A massless particle in a power-law potential in two dimensions: local-energy bounds for a nonlocal operator

In the continuum in two dimensions (ħ = c = 1), H = |p| + V(r), where |p| = √(−∇²) and V = r^(2/3). Bound the lowest level E for m = 0, |m| = 1 and |m| = 3. Gaps are relative to the kinetic energy.

Bounds are rounded outwards (lower ones down, upper ones up). Gaps come from the printed numbers.

Dividing out r^|m| turns each sector into the radial problem in D = 2 + 2|m| dimensions. The kernel of |p| is negative off the diagonal, so Barta's inequality survives: E ≥ inf L, with L = V + (|p|ψ)/ψ, for any positive ψ. Take ψ = z^h Q(z), with z = a²/(a² + r²), h = (D + 1)/2 and a polynomial Q. Since z^h is the Poisson kernel, |p| acts on it by a derivative in a, and further derivatives give |p|z^(h+j) = z^h Tⱼ(z)/a, with T₀ = 2hz − 1 and Tⱼ₊₁ = Tⱼ + [Tⱼ/2 − (1 − z)(hTⱼ + zTⱼ′)]/(h + j). For each number of terms, a is chosen anew and linear programs choose Q, which is rounded to integers, and interval arithmetic proves each infimum. The tables show L at a few radii, the Ritz upper bound from the same functions, and the gap between the two bounds.

For m = 0, D = 2, and the recursion starts with T₀ = −1 + 3z, T₁ = −1/3 − 2z + 5z², T₂ = −1/5 − 3z/5 − 3z² + 7z³ and T₃ = −1/7 − 12z/35 − 6z²/7 − 4z³ + 9z⁴.
- a = 1.2 and Q = 1 give L = V + (−5 + 15z)/6 ≥ 1.41, tightest at r ≈ 1.9. This ψ has ⟨|p|⟩ = 5/6 and ⟨V⟩ ≈ 0.91032.
- a = 1.2 and Q = 5 − z give L = V + (−70 + 255z − 75z²)/(18Q) ≥ 1.49, tightest at r ≈ 1.9.
- a = 1 and Q = 24 − 31z + 15z² give L = V + (−50 + 375z − 600z² + 315z³)/(3Q) ≥ 1.65, tightest at r ≈ 2.0.
- a = 1 and Q = 31 − 47z + 33z² − 7z³ give L = V + (−314 + 2544z − 4920z² + 3885z³ − 945z⁴)/(15Q) ≥ 1.661, tightest at r ≈ 0, 0.67 and 1.9.
- a = 1.2 and Q = 65 + 291z − 1287z² + 2211z³ − 1803z⁴ + 579z⁵ give L ≥ 1.69, tightest at r ≈ 0, 0.52, 1.1 and 2.3.
terms | L(0.2) | L(0.6) | L(1.2) | L(2.5) | L(6) | lower | upper | gap | lower bound's time
1 | 1.941 | 1.878 | 1.546 | 1.477 | 2.565 | 1.41 | 1.7437 | 49% | 9 ms
2 | 1.820 | 1.849 | 1.608 | 1.555 | 2.627 | 1.49 | 1.7216 | 34% | 0.2 s
3 | 1.826 | 1.662 | 1.723 | 1.694 | 2.722 | 1.65 | 1.7203 | 10% | 0.3 s
4 | 1.856 | 1.667 | 1.697 | 1.718 | 2.745 | 1.661 | 1.7195 | 8.5% | 0.3 s
6 | 1.828 | 1.695 | 1.692 | 1.695 | 2.524 | 1.69 | 1.7140 | 3.5% | 0.4 s
With up to eight terms Ritz reaches 1.7136, which leaves a gap of 3.4% of the kinetic energy, itself about 0.685.

For |m| = 1, D = 4, and the recursion starts with T₀ = −1 + 5z, T₁ = −1/5 − 2z + 7z², T₂ = −3/35 − 3z/7 − 3z² + 9z³ and T₃ = −1/21 − 4z/21 − 2z²/3 − 4z³ + 11z⁴.
- a = 1.5 and Q = 1 give L = V + (−2 + 10z)/3 ≥ 2.05, tightest at r ≈ 2.6. This ψ has ⟨|p|⟩ = 4/3 and ⟨V⟩ ≈ 1.1737.
- a = 2 and Q = 1 + z give L = V + (−6 + 15z + 35z²)/(10Q) ≥ 2.2, tightest at r ≈ 0 and 2.6.
- a = 1.5 and Q = 8 − 13z + 7z² give L = V + (−12 + 126z − 224z² + 126z³)/(3Q) ≥ 2.369, tightest at r ≈ 0.98 and 2.5.
- a = 1.5 and Q = 33 − 63z + 49z² − 12z³ give L = V + (−1682 + 19060z − 40600z² + 34230z³ − 9240z⁴)/(105Q) ≥ 2.379, tightest at r ≈ 1.1 and 2.4.
- a = 2 and Q = 1 + 336z − 1060z² + 1624z³ − 1284z⁴ + 423z⁵ give L ≥ 2.397, tightest at r ≈ 0, 1.1 and 2.2.
terms | L(0.3) | L(1) | L(2) | L(4) | L(10) | lower | upper | gap | lower bound's time
1 | 2.987 | 2.641 | 2.121 | 2.264 | 4.048 | 2.05 | 2.5071 | 47% | 6 ms
2 | 2.579 | 2.578 | 2.271 | 2.387 | 4.124 | 2.2 | 2.4209 | 23% | 0.1 s
3 | 2.826 | 2.370 | 2.392 | 2.539 | 4.238 | 2.369 | 2.4184 | 5.1% | 0.2 s
4 | 2.661 | 2.382 | 2.391 | 2.561 | 4.256 | 2.379 | 2.4177 | 4.0% | 0.3 s
6 | 2.652 | 2.401 | 2.398 | 2.457 | 3.265 | 2.397 | 2.4133 | 1.7% | 0.4 s
With up to eight terms Ritz reaches 2.4133, which leaves a gap of 1.7% of the kinetic energy, itself about 0.965.

For |m| = 3, D = 8, and the recursion starts with T₀ = −1 + 9z, T₁ = −1/9 − 2z + 11z², T₂ = −1/33 − 3z/11 − 3z² + 13z³ and T₃ = −5/429 − 12z/143 − 6z²/13 − 4z³ + 15z⁴.
- a = 2.5 and Q = 1 give L = V + (−2 + 18z)/5 ≥ 3.12, tightest at r ≈ 3.6. This ψ has ⟨|p|⟩ = 8/5 and ⟨V⟩ ≈ 1.7427.
- a = 2.5 and Q = 16 − 28z + 15z² give L = V + (−2642 + 38790z − 69894z² + 38610z³)/(495Q) ≥ 3.275, tightest at r ≈ 0, 1.7 and 3.2.
- a = 2.5 and Q = 3 + 273z − 1134z² + 1949z³ − 1592z⁴ + 511z⁵ give L ≥ 3.2885, tightest at r ≈ 1.3, 2.3 and 3.8.
- With two or four terms the search removed under 15% of the error, so no bound is listed.
terms | L(0.6) | L(1.5) | L(3) | L(6) | L(15) | lower | upper | gap | lower bound's time
1 | 3.72 | 3.56 | 3.16 | 3.43 | 5.78 | 3.12 | 3.343 | 17% | 7 ms
3 | 3.592 | 3.284 | 3.277 | 3.582 | 5.864 | 3.275 | 3.2991 | 1.8% | 0.2 s
6 | 3.815 | 3.2940 | 3.2926 | 3.433 | 5.266 | 3.2885 | 3.29515 | 0.50% | 0.5 s
With up to eight terms Ritz reaches 3.29512, which leaves a gap of 0.50% of the kinetic energy, itself about 1.32.

The step from m = 0 to |m| = 1 is between 0.683 and 0.724.